# Bounds from the two-particle reduced Hamiltonian: the π and unpaired electrons of the radical cation of thioacetone

C₃H₆S⁺, the radical cation of thioacetone (SMILES CC(C)=S, with its heavy atoms numbered from the left). Bond lengths in Å: C2–S 1.63. We keep 3 electrons in 3 localized ROHF/6-31G orbitals of the doublet, and freeze the other 36. Filled in the mean field: 1 = π(C2–S). Half filled: 2 = p(S). Empty: 3 = π*(C2–S).

H = Σ h_pq E_pq + ½ Σ (pq|rs) (E_pq E_rs − δ_qr E_ps), where E_pq = a†_p↑ a_q↑ + a†_p↓ a_q↓. It is defined by these rounded integrals, in units of 10 millihartree, with h_pq = h_qp and (pq|rs) = (qp|rs) = (rs|pq). Any others are zero.
h11 = −148, h22 = −147, h33 = −102, h13 = 10
(11|11) = 43, (11|22) = 40, (11|33) = 36, (22|22) = 48, (22|33) = 31, (33|33) = 51
(12|12) = 2, (13|13) = 8, (23|23) = 1
(11|13) = −4, (22|13) = −6, (33|13) = 9
(12|23) = −1

Proved bounds are rounded outwards, and the gaps between them come from the printed numbers. Means, estimates and other approximate numbers below are rounded one at a time, so a list of them can miss its exact total in the last digit, and one that shows as zero may just be small. The bounds and gains that are used to compare choices come from unrounded coefficients, so a proof with rounded ones can differ from them. Choices that are combined are tuned again together, so their gains do not simply add.

The aim is to bound the lowest energy E of 3 electrons from below, with a proof that diagonalizes only a two-particle matrix.

## A trial state

H is small enough to diagonalize numerically, so we use the ground state and its energy to choose a short trial state, allowing up to nine configurations and 36 determinants in all. For an upper bound, mix these configurations, where |2↑0⟩ means a†_1↑ a†_1↓ a†_2↑ acting on the vacuum, and so on:
φ1 = |2↑0⟩
φ2 = |0↑2⟩
The determinant |2↑0⟩ has the energy −2·148 − 147 + 43 + 2·40 − 2 = −322. By the Slater–Condon rules, the lower triangle of ⟨φi|H + 322|φj⟩ is
φ1: 0
φ2: 8, 83
Take ψ = 10 φ1 − φ2. Then ⟨ψ|H + 322|ψ⟩ = −77 and ⟨ψ|ψ⟩ = 101, so E ≤ −322 − 77/101 ≤ −322.76.

## Putting every pair in the lowest pair state

Each of N particles belongs to N − 1 pairs, so H is the sum over all pairs of M/(N − 1), where M = h(1) + h(2) + (N − 1) v(1, 2) is Coleman's reduced Hamiltonian for two particles, and v is the repulsion. If M's lowest eigenvalue is m, then M − m is a sum of projectors on pair states, each of which contributes the square of an operator that removes a pair. There are N(N − 1)/2 pairs, so E ≥ N m/2.

Write s12 for the singlet pair state of orbitals 1 and 2, t12 for their triplets, and so on. The diagonal of M is 2 h_pp + (N − 1)(pp|pp) for s_pp, and h_pp + h_qq + (N − 1)((pp|qq) ± (pq|pq)) for s_pq and t_pq. All eigenvalues below include the off-diagonal elements too, and were bounded in exact arithmetic.

With N = 3 electrons, the diagonal is
s11 −210, s12 −211, s13 −162, s22 −198, s23 −185, s33 −102
t12 −219, t13 −194, t23 −189
Its lowest singlet and triplet eigenvalues are at least −213.32 and −219, so E ≥ −1.5·219 = −328.5.

The same can be done with the 3 holes. The completely filled state has the energy −246. Holes repel each other as electrons do, and their one-particle matrix is minus the Fock matrix of that state, h′_pq = −h_pq − Σ_r (2 (pq|rr) − (pr|rq)):
h′11 = −37, h′22 = −40, h′33 = −74, h′13 = −4

With N = 3 holes, the diagonal is
s11 12, s12 7, s13 −23, s22 16, s23 −50, s33 −46
t12 −1, t13 −55, t23 −54
Its lowest singlet and triplet eigenvalues are at least −64.08 and −57.48, so E ≥ −246 − 1.5·64.08 = −342.12.

Electrons do better, so go on with electrons. The bound is still about 5.7 below the upper bound.

## Limits on how the pairs can be distributed

From now on let s12 and t12 also stand for the mean numbers of electron pairs in those states, and n1 for the mean number of electrons in orbital 1. Counting pairs gives 2 n1 = 2 s11 + Σ_q (s1q + t1q), over q ≠ 1. The bound lets all 3 pairs sit in one state, which fermions can't do. None of these quantities can be negative:
- 1.5 − Σ s, summed over all singlet states, which is half the excess of the total spin squared over its least value.
- 1 − n_p + s_pp, 2 − n_p − n_q + 2 s_pq and 6 − 3 n_p − 3 n_q + 2 t_pq, from squaring the operators that add a pair of electrons (the Q condition).
- n_p − 2 s_pp, n_p + s_pq − t_pq and 3 n_p − 3 s_pq − t_pq, from squaring the operators that flip a spin in p, or move a particle from p to q without or with a spin matrix (the G condition).
Subtracting any positive multiples of them from H only lowers it, and changes only the diagonal of M and a constant. Subtracting x s_pq or x t_pq lowers that element by 2x, and subtracting x n_p lowers each element by x for each of its particles in p.

Optimizing all 25 quantities together shows that they could raise the bound to about −323.65 (computed, not proved), and we look for a short proof that comes close to that. We add a few quantities at a time, and stop when the rest would close little of the gap to the upper bound.

## Round 1

The bound so far would be reached by about these numbers of pairs, after sharing out any under 0.1 among the rest:
t12 = 3
They imply n ≈ (1.50, 1.50, 0.00), against (1.98, 1.00, 0.02) in ψ. By itself a quantity can help only if it is negative for these numbers, and it can be used most heavily if it is nearly zero in ψ. Each table has a selection of the quantities not yet subtracted. Of those that are clearly negative, it has up to seven that are most negative compared with their effect on M, and any with Σ s. Of those that are clearly positive, it has the one that is smallest in ψ. The last column is what each quantity would add alone, with the best multiples (computed, not proved).

| quantity | for these numbers | in ψ | gain |
| --- | --- | --- | --- |
| 1.5 − Σ s | 1.50 | 0.00 | 0.0 |
| 1 − n1 + s11 | −0.50 | 0.01 | 2.9 |
| 1 − n2 + s22 | −0.50 | 0.00 | 2.8 |
| 2 − n1 − n2 + 2 s12 | −1.00 | 0.01 | 1.9 |
| n1 + s12 − t12 | −1.50 | 0.99 | 2.8 |
| n2 + s12 − t12 | −1.50 | 0.01 | 2.8 |

Optimizing these together, and leaving out those that add little, leads us to subtract
5.6(1 − n2 + s22) + 1.8(2 − n1 − n2 + 2 s12)

This leaves the constant 9.2 to pay, and the diagonal of M becomes
s11 −206.4, s12 −209, s13 −160.2, s22 −194.4, s23 −177.6, s33 −102
t12 −209.8, t13 −192.2, t23 −181.6
Its lowest singlet and triplet eigenvalues are at least −209.81 and −209.8, so E ≥ −1.5·209.81 − 9.2 = −323.915.

## Round 2

The bound so far would be reached by about these numbers of pairs, after sharing out any under 0.1 among the rest:
s11 = 0.95, s12 = 0.5, t12 = 1.55
They imply n ≈ (1.98, 1.03, 0.00).

None of the remaining quantities is more than slightly negative for these numbers, so we stop short of what all the quantities together give.

## Where the slack is

As we saw, all the quantities together give about −323.65. They only change the diagonal of M. The full D, Q and G conditions, whose squares also mix different orbitals, would give about −322.91 with the same limit on the spin (both computed, not proved).

The lower bound is at most 1.16 below the upper bound. Evaluating each nonnegative part in ψ shows where that slack lies.

| part | slack |
| --- | --- |
| 5.6(1 − n2 + s22) | 0.00 |
| 1.8(2 − n1 − n2 + 2 s12) | 0.02 |
| the pairs above the lowest eigenvalue of M | 1.13 |
| rounding of the total and of the rows above | 0.01 |

## Result

So, rounding outwards, −323.92 ≤ E ≤ −322.76 is proved for this Hamiltonian. The window is 1.16 wide (about 12 millihartree). Diagonalizing in floating point gives E ≈ −322.87, which isn't part of the proof.

# The same method for the π and unpaired electrons of the radical cation of thioacetone with its C2–S bond stretched to 1.90 Å

C₃H₆S⁺, the radical cation of thioacetone (SMILES CC(C)=S, with its heavy atoms numbered from the left), with its C2–S bond stretched from 1.63 to 1.90 Å. We keep 3 electrons in 3 localized ROHF/6-31G orbitals of the doublet, and freeze the other 36. Filled in the mean field: 1 = p(S). Half filled: 2 = p′(S). Empty: 3 = p(C2).

H = Σ h_pq E_pq + ½ Σ (pq|rs) (E_pq E_rs − δ_qr E_ps), where E_pq = a†_p↑ a_q↑ + a†_p↓ a_q↓. It is defined by these rounded integrals, in units of 10 millihartree, with h_pq = h_qp and (pq|rs) = (qp|rs) = (rs|pq). Any others are zero.
h11 = −146, h22 = −148, h33 = −91, h13 = 11
(11|11) = 44, (11|22) = 41, (11|33) = 29, (22|22) = 49, (22|33) = 26, (33|33) = 54
(12|12) = 2, (13|13) = 5
(11|13) = −6, (22|13) = −6, (33|13) = 8
(12|23) = −1

The aim is to bound the lowest energy E of 3 electrons from below, with a proof that diagonalizes only a two-particle matrix.

## A trial state

H is small enough to diagonalize numerically, so we use the ground state and its energy to choose a short trial state, allowing up to nine configurations and 36 determinants in all. For an upper bound, mix these configurations, where |2↑0⟩ means a†_1↑ a†_1↓ a†_2↑ acting on the vacuum, and so on:
φ1 = |2↑0⟩
φ2 = |0↑2⟩
The determinant |2↑0⟩ has the energy −2·146 − 148 + 44 + 2·41 − 2 = −316. By the Slater–Condon rules, the lower triangle of ⟨φi|H + 316|φj⟩ is
φ1: 0
φ2: 5, 92
Take ψ = 20 φ1 − φ2. Then ⟨ψ|H + 316|ψ⟩ = −108 and ⟨ψ|ψ⟩ = 401, so E ≤ −316 − 108/401 ≤ −316.26.

## Putting every pair in the lowest pair state

All eigenvalues below include the off-diagonal elements too, and were bounded in exact arithmetic.

With N = 3 electrons, the diagonal is
s11 −204, s12 −208, s13 −169, s22 −198, s23 −187, s33 −74
t12 −216, t13 −189, t23 −187
Its lowest singlet and triplet eigenvalues are at least −208.43 and −216.04, so E ≥ −1.5·216.04 = −324.06.

The same can be done with the 3 holes. The completely filled state has the energy −253. Holes repel each other as electrons do, and their one-particle matrix is minus the Fock matrix of that state, h′_pq = −h_pq − Σ_r (2 (pq|rr) − (pr|rq)):
h′11 = −31, h′22 = −33, h′33 = −68, h′13 = −2

With N = 3 holes, the diagonal is
s11 26, s12 22, s13 −31, s22 32, s23 −49, s33 −28
t12 14, t13 −51, t23 −49
Its lowest singlet and triplet eigenvalues are at least −55.04 and −51.21, so E ≥ −253 − 1.5·55.04 = −335.56.

Electrons do better, so go on with electrons. The bound is still about 7.8 below the upper bound.

## Limits on how the pairs can be distributed

From now on let s12 and t12 also stand for the mean numbers of electron pairs in those states, and n1 for the mean number of electrons in orbital 1. Counting pairs gives 2 n1 = 2 s11 + Σ_q (s1q + t1q), over q ≠ 1. None of these quantities can be negative:
- 1.5 − Σ s, summed over all singlet states, which is half the excess of the total spin squared over its least value.
- 1 − n_p + s_pp, 2 − n_p − n_q + 2 s_pq and 6 − 3 n_p − 3 n_q + 2 t_pq, from squaring the operators that add a pair of electrons (the Q condition).
- n_p − 2 s_pp, n_p + s_pq − t_pq and 3 n_p − 3 s_pq − t_pq, from squaring the operators that flip a spin in p, or move a particle from p to q without or with a spin matrix (the G condition).
Subtracting x s_pq or x t_pq lowers that element by 2x, and subtracting x n_p lowers each element by x for each of its particles in p.

Optimizing all 25 quantities together shows that they could raise the bound to about −317.59 (computed, not proved), and we look for a short proof that comes close to that.

## Round 1

The bound so far would be reached by about these numbers of pairs, after sharing out any under 0.1 among the rest:
t12 = 3
They imply n ≈ (1.50, 1.50, 0.00), against (2.00, 1.00, 0.00) in ψ. The last column is what each quantity would add alone, with the best multiples (computed, not proved).

| quantity | for these numbers | in ψ | gain |
| --- | --- | --- | --- |
| 1.5 − Σ s | 1.50 | 0.00 | 0.0 |
| 1 − n1 + s11 | −0.50 | 0.00 | 4.6 |
| 1 − n2 + s22 | −0.50 | 0.00 | 4.6 |
| 2 − n1 − n2 + 2 s12 | −1.00 | 0.00 | 1.9 |
| n1 + s12 − t12 | −1.50 | 1.00 | 2.9 |
| n2 + s12 − t12 | −1.50 | 0.00 | 2.9 |

Optimizing these together, and leaving out those that add little, leads us to subtract
9.1(1 − n2 + s22) + 1.9(2 − n1 − n2 + 2 s12)

This leaves the constant 12.9 to pay, and the diagonal of M becomes
s11 −200.2, s12 −202.7, s13 −167.1, s22 −194.2, s23 −176, s33 −74
t12 −203.1, t13 −187.1, t23 −176
Its lowest singlet and triplet eigenvalues are at least −203.17 and −203.14, so E ≥ −1.5·203.17 − 12.9 = −317.655.

## Where the slack is

As we saw, all the quantities together give about −317.59. They only change the diagonal of M. The full D, Q and G conditions, whose squares also mix different orbitals, would give about −316.48 with the same limit on the spin (both computed, not proved).

The lower bound is at most 1.40 below the upper bound.

| part | slack |
| --- | --- |
| 9.1(1 − n2 + s22) | 0.00 |
| 1.9(2 − n1 − n2 + 2 s12) | 0.00 |
| the pairs above the lowest eigenvalue of M | 1.38 |
| rounding of the total and of the rows above | 0.02 |

## Result

So, rounding outwards, −317.66 ≤ E ≤ −316.26 is proved for this Hamiltonian. The window is 1.40 wide (about 14 millihartree). Diagonalizing in floating point gives E ≈ −316.47, which isn't part of the proof.

# The same method for the π and unpaired electrons of the radical cation of thioacetone with its C2–S bond stretched to 3.85 Å

C₃H₆S⁺, the radical cation of thioacetone (SMILES CC(C)=S, with its heavy atoms numbered from the left), with its C2–S bond stretched from 1.63 to 3.85 Å. We keep 3 electrons in 3 localized ROHF/6-31G orbitals of the doublet, and freeze the other 36. Filled in the mean field: 1 = p(S). Half filled: 2 = p′(S). Empty: 3 = p(C2).

H = Σ h_pq E_pq + ½ Σ (pq|rs) (E_pq E_rs − δ_qr E_ps), where E_pq = a†_p↑ a_q↑ + a†_p↓ a_q↓. It is defined by these rounded integrals, in units of 10 millihartree, with h_pq = h_qp and (pq|rs) = (qp|rs) = (rs|pq). Any others are zero.
h11 = −154, h22 = −155, h33 = −44, h13 = 1
(11|11) = 49, (11|22) = 44, (11|33) = 13, (22|22) = 50, (22|33) = 13, (33|33) = 59
(12|12) = 3

The aim is to bound the lowest energy E of 3 electrons from below, with a proof that diagonalizes only a two-particle matrix.

## A trial state

H is small enough to diagonalize numerically, so we use the ground state and its energy to choose a short trial state, allowing up to nine configurations and 36 determinants in all. For an upper bound, mix these configurations, where |2↑0⟩ means a†_1↑ a†_1↓ a†_2↑ acting on the vacuum, and so on:
φ1 = |2↑0⟩
φ2 = |↑↑↓⟩ − |↓↑↑⟩
The determinant |2↑0⟩ has the energy −2·154 − 155 + 49 + 2·44 − 3 = −329. By the Slater–Condon rules, the lower triangle of ⟨φi|H + 329|φj⟩ is
φ1: 0
φ2: −2, 89
Take ψ = 50 φ1 + φ2. Then ⟨ψ|H + 329|ψ⟩ = −111 and ⟨ψ|ψ⟩ = 2502, so E ≤ −329 − 111/2502 ≤ −329.04.

## Putting every pair in the lowest pair state

All eigenvalues below include the off-diagonal elements too, and were bounded in exact arithmetic.

With N = 3 electrons, the diagonal is
s11 −210, s12 −215, s13 −172, s22 −210, s23 −173, s33 30
t12 −227, t13 −172, t23 −173
Its lowest singlet and triplet eigenvalues are at least −216.03 and −227.02, so E ≥ −1.5·227.02 = −340.53.

The same can be done with the 3 holes. The completely filled state has the energy −274. Holes repel each other as electrons do, and their one-particle matrix is minus the Fock matrix of that state, h′_pq = −h_pq − Σ_r (2 (pq|rr) − (pr|rq)):
h′11 = −6, h′22 = −6, h′33 = −67, h′13 = −1

With N = 3 holes, the diagonal is
s11 86, s12 82, s13 −47, s22 88, s23 −47, s33 −16
t12 70, t13 −47, t23 −47
Its lowest singlet and triplet eigenvalues are at least −47.08 and −47.01, so E ≥ −274 − 1.5·47.08 = −344.62.

Electrons do better, so go on with electrons. The bound is still about 11.5 below the upper bound.

## Limits on how the pairs can be distributed

From now on let s12 and t12 also stand for the mean numbers of electron pairs in those states, and n1 for the mean number of electrons in orbital 1. Counting pairs gives 2 n1 = 2 s11 + Σ_q (s1q + t1q), over q ≠ 1. None of these quantities can be negative:
- 1.5 − Σ s, summed over all singlet states, which is half the excess of the total spin squared over its least value.
- 1 − n_p + s_pp, 2 − n_p − n_q + 2 s_pq and 6 − 3 n_p − 3 n_q + 2 t_pq, from squaring the operators that add a pair of electrons (the Q condition).
- n_p − 2 s_pp, n_p + s_pq − t_pq and 3 n_p − 3 s_pq − t_pq, from squaring the operators that flip a spin in p, or move a particle from p to q without or with a spin matrix (the G condition).
Subtracting x s_pq or x t_pq lowers that element by 2x, and subtracting x n_p lowers each element by x for each of its particles in p.

Optimizing all 25 quantities together shows that they could raise the bound to about −332.03 (computed, not proved), and we look for a short proof that comes close to that.

## Round 1

The bound so far would be reached by about these numbers of pairs, after sharing out any under 0.1 among the rest:
t12 = 3
They imply n ≈ (1.50, 1.50, 0.00), against (2.00, 1.00, 0.00) in ψ. The last column is what each quantity would add alone, with the best multiples (computed, not proved).

| quantity | for these numbers | in ψ | gain |
| --- | --- | --- | --- |
| 1.5 − Σ s | 1.50 | 0.00 | 0.0 |
| 1 − n1 + s11 | −0.50 | 0.00 | 5.5 |
| 1 − n2 + s22 | −0.50 | 0.00 | 5.5 |
| 2 − n1 − n2 + 2 s12 | −1.00 | 0.00 | 3.0 |
| n1 + s12 − t12 | −1.50 | 1.00 | 4.5 |
| n2 + s12 − t12 | −1.50 | 0.00 | 4.5 |

Optimizing these together, and leaving out those that add little, leads us to subtract
11(1 − n2 + s22) + 3(2 − n1 − n2 + 2 s12)

This leaves the constant 17 to pay, and the diagonal of M becomes
s11 −204, s12 −210, s13 −169, s22 −204, s23 −159, s33 30
t12 −210, t13 −169, t23 −159
Its lowest singlet and triplet eigenvalues are at least −210.03 and −210.02, so E ≥ −1.5·210.03 − 17 = −332.045.

## Where the slack is

As we saw, all the quantities together give about −332.03. They only change the diagonal of M. The full D, Q and G conditions, whose squares also mix different orbitals, would give about −329.05 with the same limit on the spin (both computed, not proved).

The lower bound is at most 3.01 below the upper bound.

| part | slack |
| --- | --- |
| 11(1 − n2 + s22) | 0.00 |
| 3(2 − n1 − n2 + 2 s12) | 0.00 |
| the pairs above the lowest eigenvalue of M | 3.00 |
| rounding of the total and of the rows above | 0.01 |

## Result

So, rounding outwards, −332.05 ≤ E ≤ −329.04 is proved for this Hamiltonian. The window is 3.01 wide (about 30 millihartree). Diagonalizing in floating point gives E ≈ −329.05, which isn't part of the proof.